Lattice gas on the lattice of corner-sharing octahedra, with a hard core, V₃ and V₄

The infinite lattice of corner-sharing octahedra consists of the integer points (x, y, z) with exactly one odd coordinate, with metric R² = x² + y² + z². Each site has an occupation n = 0 or 1, and H = Σ V nᵢnⱼ, counting each pair once, with couplings labelled by symmetry class. No two particles may form a pair of class 1, 2 or 2′.

class | R² | example | pairs per site
1 | 2 | (1,0,0) to (0,1,0) | 4
2 | 4 | (0,1,0) to (2,1,0), ends share 2 class-1 neighbours | 2
2′ | 4 | (−1,0,0) to (1,0,0), ends share 4 class-1 neighbours | 1
3 | 6 | (2,1,0) to (0,0,1) | 8
4 | 8 | (−1,0,0) to (1,2,0), a site at its midpoint | 4

Bound the least energy per site E₀ at each density θ from 0 to close packing, for (V₃, V₄) = (8, 7) and (3, 2).

With spatial averages θ = ⟨n⟩ and P = ⟨nᵢnⱼ⟩, the energy per site is E = 8V₃P₃ + 4V₄P₄. An inequality that holds in every state of a small cluster can be averaged over all the cluster's symmetry images. That makes it a linear constraint on these moments in any configuration, periodic or not. Below, a, b, c, … are the values on a cluster's sites, in order, and brackets give the classes of their pairs. Coexisting domains of two structures attain the chord between their points (θ, E). Kanamori's method proves a chord to be E₀ by writing E minus the chord as a sum of nonnegative terms.

For (8, 7), E = 64P₃ + 28P₄. A search of periodic cells suggests these structures, with moments (θ, P₃, P₄):
I: the empty lattice; (0, 0, 0); E = 0
II: particles only at (0,1,0), with periods (2,2,2), (2,−2,2), (−2,2,2) (12-site cell, space group I4/mmm); (1/12, 0, 0); E = 0
III: particles only where 9x + 3y + 2z ≡ 0, 3, 12 mod 24 (36-site cell, space group Aem2); (1/9, 0, 1/72); E = 7/18
IV: particles only at (3,2,0), (0,3,0), (0,0,1), (−2,2,1), (3,0,2), (2,3,2), with periods (4,4,0), (4,0,4), (0,4,4) (48-site cell, space group R-3c); (1/8, 1/64, 0); E = 1
V: particles only at (0,3,0), (0,0,1), with periods (2,0,2), (0,2,2), (2,2,−4) (12-site cell, space group C2/c); (1/6, 1/48, 1/12); E = 11/3

Chord I–II is exact, as E = 64P₃ + 28P₄ ≥ 0.
On the 21-site cluster a (0,0,−1), b (2,0,−1), c (0,2,−1), d (0,−1,0), e (2,−1,0), f (−1,0,0), g (1,0,0), k (0,1,0), l (2,1,0), m (−1,2,0), o (1,2,0), p (0,0,1), r (2,0,1), s (0,2,1), t (2,2,1), u (0,−1,2), v (−1,0,2), w (1,0,2), β (0,1,2), γ (2,1,2), ζ (1,2,2), add these lines, whose means follow the arrows:
  2(t + γ + ζ) − 4(a + d + f) − 5(b + c + e + l + m + o + r + s + u + v + w + β) − 10(g + k + p) → −96θ
  5(ae + al + am + ao + bd + bk + bo + cf + cg + cl + dr + dv + dw + ep + ew + fs + fu + fβ + gs + gu + gβ + kr + kv + kw + lp + mp + mβ + op + ru + sv) + 3(ls + lw + or + oβ + rβ + sw) → 168P₃
  5(bp + cp + ek + gm + gv + ku) + 3(ar + as + dl + dβ + fo + fw) → 48P₄
  2(bc + eu + mv) − 2(gζ + kγ + pt) → 0, in a further class 4′, with R² = 8
  2(bw + cβ + eo + lm + rv + su) − (au + av + aw + aβ + bf + cd + dm + do + ds + ef + fl + fr) → 0, in a further class 5, with R² = 10
  3(bm + bu + ce + cv + ev + mu) + bβ + cw + es + lv + mr + ou − 2(aγ + aζ + bζ + cγ + dt + dζ + eζ + ft + fγ + mγ + tu + tv) → 0, in a further class 7, with R² = 14
Over 794 allowed states the least sum is −10, so L₁ = 5 − 48θ + 84P₃ + 24P₄ ≥ 0.
Chord II–III is not proved: E − (14θ − 35/24) = (7/24)L₁ + (79/2)P₃ + 21P₄ ≥ 0 falls 7/24 short, at moments (5/48, 0, 0) for which no structure was found.
On the 11-site cluster a (0,0,−1), b (2,0,−1), c (0,−1,0), d (2,−1,0), e (−1,0,0), f (1,0,0), g (0,1,0), k (2,1,0), l (1,2,0), m (0,0,1), o (2,0,1), add:
  e − 2(a + b + c + d + f + g + k + l + m + o) → −19θ
  2(ad + ak + al + bc + bg + bl + co + dm + go + km + lm + lo) → 24P₃
  2(ao + bm + ck + dg) → 8P₄
  2(cl + dl) − (be + de + ek + eo) → 0, in class 5
Over 44 allowed states the least sum is −2, so L₂ = 2 − 19θ + 24P₃ + 8P₄ ≥ 0.
On a cluster of 21 sites, optimized weights (not listed), checked on all 794 allowed states, give L₃ = 16 − 153θ + 228P₃ + 84P₄ ≥ 0.
Chord III–IV is not proved: E − (44θ − 152/33) = (4/11)L₂ + (8/33)L₃ + (52/11)P₄ ≥ 0 falls 7/66 short.
On a (0,0,−1), b (2,0,−1), c (0,−1,0), d (2,−1,0), e (1,0,0), f (0,1,0), g (2,1,0), k (0,0,1), l (2,0,1) [ab, ac, ae, af, ak, bd, be, bg, bl, cd, ce, cf, ck, de, dg, dl, ef, eg, ek, el, fg, fk, gl, kl excluded; ad, ag, bc, bf, cl, dk, fl, gk in class 3; al, bk, cg, df in 4], the integer N = a+b+c+d+e+f+g+k+l has ⟨N⟩ = 9θ and ⟨N²⟩ = 9θ + 16P₃ + 8P₄, so (N−1)(N−2) ≥ 0 gives L₄ = 1 − 9θ + 8P₃ + 4P₄ ≥ 0.
Chord IV–V is exact, as E − (64θ − 7) = L₂ + 5L₄ ≥ 0.
On the regular octahedron a (0,0,−1), b (0,−1,0), c (−1,0,0), d (1,0,0), e (0,1,0), f (0,0,1) [all pairs excluded], only one particle fits, so L₅ = 1 − 6θ ≥ 0.
Also 1/6 − θ = (1/6)L₅, so V is close-packed.

A linear program at fixed θ also bounds E₀, starting from the range that the one-site moment leaves each term alone (Fréchet's inequalities). The table gives its bound at the θ of II, III, IV and V as larger clusters are admitted, and the worst gap there, relative to |E| = 11/3 of V.

θ | 1/12 | 1/9 | 1/8 | 1/6 | gap
each term alone (Fréchet) | 0 | 0 | 0 | 0 | 100%
plus L on ≤ 6 sites | 0 | 0 | 0 | 0 | 100%
plus L on ≤ 9 sites | 0 | 0 | 7/8 | 7/2 | 11%
plus L on ≤ 11 sites | 0 | 8/27 | 1 | 11/3 | 2.5%
plus L on ≤ 21 sites | 0 | 8/27 | 1 | 11/3 | 2.5%

For (3, 2), E = 24P₃ + 8P₄. The candidates are:
I: θ = 0, E = 0
II: θ = 1/12, E = 0
III: θ = 1/9, E = 1/9
V: θ = 1/6, E = 7/6

Chord I–II is exact, as E = 24P₃ + 8P₄ ≥ 0.
Chord II–III is not proved: E − (4θ − 5/12) = (1/12)L₁ + 17P₃ + 6P₄ ≥ 0 falls 1/12 short, at moments (5/48, 0, 0) for which no structure was found.
Chord III–V is exact, as E − (19θ − 2) = L₂ ≥ 0.
At θ = 1/6 the linear program's bound, with Fréchet's inequalities always kept, drops from 7/6 to 1 without L₂. No other single L matters there.

The searches whose results were kept took 2 s.